Closed-form bounds for a C₁₃H₁₃ radical with one hexagon in the Hubbard model

The molecule is C₁₃H₁₃, with the SMILES [CH2]C1=C(C=C)C(=C)C(=CC=C)C=C1. Its 13 carbons, numbered in that order, have one π orbital each, and the 13 bonds are 1–2–3–4–5, 6–7, 8–9–10–11, 12–13, 2–13, 3–6, 6–8 and 8–12. The Hamiltonian is H = −t Σ hᵢⱼ + U Σ nᵢ↑nᵢ↓, where hᵢⱼ = Σσ (c†ᵢσ cⱼσ + h.c.) hops along a bond. Here t = 1 and U = 1, so energies are in units of t.

We bracket E₀, the lowest energy of this finite lattice model with 13 π electrons, from the bond graph and its spectrum. Working figures are rounded, while bounds come from interval arithmetic.

Bounds are rounded outwards (lower ones down, upper ones up), and working figures to the nearest. Gaps and percentages come from the printed bounds.

The graph is bipartite, with the seven atoms 1, 3, 5, 7, 8, 10 and 13 on one sublattice and six on the other, so by Lieb's theorem the ground state has spin 1/2. Its adjacency matrix A has one zero eigenvalue, and the others are ±x, where y = x² solves y⁶ − 13y⁵ + 61y⁴ − 131y³ + 131y² − 52y + 4 = 0. So x = 2.3554, 1.7440, 1.4142, 1.2388, 0.8811 and 0.3154. Dropping the repulsion gives E₀ ≥ −2Σx ≥ −15.898.

Langer and Mattis's bound splits H − 3.25 by spin, into two copies of Tσ + 0.25Σsᵢ(nᵢσ − ½), where Tσ is one spin's hopping and sᵢ = 2nᵢ,−σ − 1 = ±1 is conserved. With s the diagonal matrix of those signs, each is at least −½tr√(A² + 0.0625 − 0.25(As + sA)). Changing sign on one sublattice reverses only the last term, so by concavity it can be dropped:
E₀ ≥ 3.25 − tr√(A² + 0.0625) ≈ 3.25 − 2(2.3686 + 1.7618 + 1.4361 + 1.2638 + 0.9159 + 0.4025) − 0.25 = −13.2974, and the certified bound is E₀ ≥ −13.298.

Counting closed walks avoids the eigenvalues. From tr A² = 26, Jensen's inequality gives E₀ ≥ 3.25 − 13√(2 + 0.0625) ≥ −15.420. The graph has 13 bonds, 17 two-bond paths, 22 three-bond paths, four three-armed stars and one 6-cycle, so tr A⁴ = 2×13 + 4×17 = 94 and tr A⁶ = 2×13 + 12×17 + 6×22 + 12×4 + 12×1 = 422. The Gauss rule with these moments of y = x² has nodes at the roots of 91y² − 507y + 356, 0.824 and 4.747, with weights 9.103 and 3.897. It can only overestimate √(y + 0.0625), whose fourth derivative is negative, so E₀ ≥ −13.868, which recovers 73% of the 2.122 that Jensen lost.

For upper bounds, let the two spins fill the negative levels of −A with opposite staggered potentials ±Δ. At Δ = 0.1, with ω = √(x² + Δ²), each eigenvalue ±x contributes −x²/ω to the hopping energy and Δ/ω to the total staggered moment.

x | eigenvalues | ω | x²/ω | Δ/ω
2.3554 | 2 | 2.3575 | 2.3533 | 0.0424
1.7440 | 2 | 1.7469 | 1.7411 | 0.0572
1.4142 | 2 | 1.4177 | 1.4107 | 0.0705
1.2388 | 2 | 1.2428 | 1.2348 | 0.0805
0.8811 | 2 | 0.8868 | 0.8754 | 0.1128
0.3154 | 2 | 0.3309 | 0.3006 | 0.3022
0.0000 | 1 | 0.1000 | 0.0000 | 1.0000

The hopping energy is −15.8318, and the moment per atom is m = 0.17932. Each atom's double occupancy is (1 − mᵢ²)/4, and uneven moments only lower the total, so this spin-density wave's repulsion is at most 3.25(1 − m²) ≈ 3.1455, and E₀ ≤ −12.686. A self-consistent unrestricted determinant reaches −12.733, with |n↑ − n↓| = 0.39 (1), 0.38 (7), 0.32 (5), 0.28 (3), 0.12 (11), 0.11 (9), 0.08 (4), 0.07 (2, 6, 13), 0.06 (12), 0.05 (8) and 0.03 (10) on the atoms in brackets.

A product of singlets puts the six-electron ground state on the hexagon {2, 3, 6, 8, 12, 13} (at most −6.6011) and the two-electron one on 4–5 and 10–11 (0.5 − √4.25 = −1.5616 each), and leaves one electron on each of atoms 1, 7 and 9. The other five bonds average to zero, so E₀ ≤ −9.724.

With the unrestricted determinant, −13.298 ≤ E₀ ≤ −12.733, a gap of 4.4% of that state's binding energy from separate atoms. The ground state is also a trial state at any other U′, with energy E₀ + (U′ − 1)D, where D = Σ⟨nᵢ↑nᵢ↓⟩. Langer and Mattis's bound is −15.898 at U′ = 0 and −10.508 at U′ = 2.5, so (−10.508 + 12.733)/1.5 ≤ D ≤ (−12.733 + 15.898)/1. The mean double occupancy D/13 therefore lies between 0.114 and 0.244.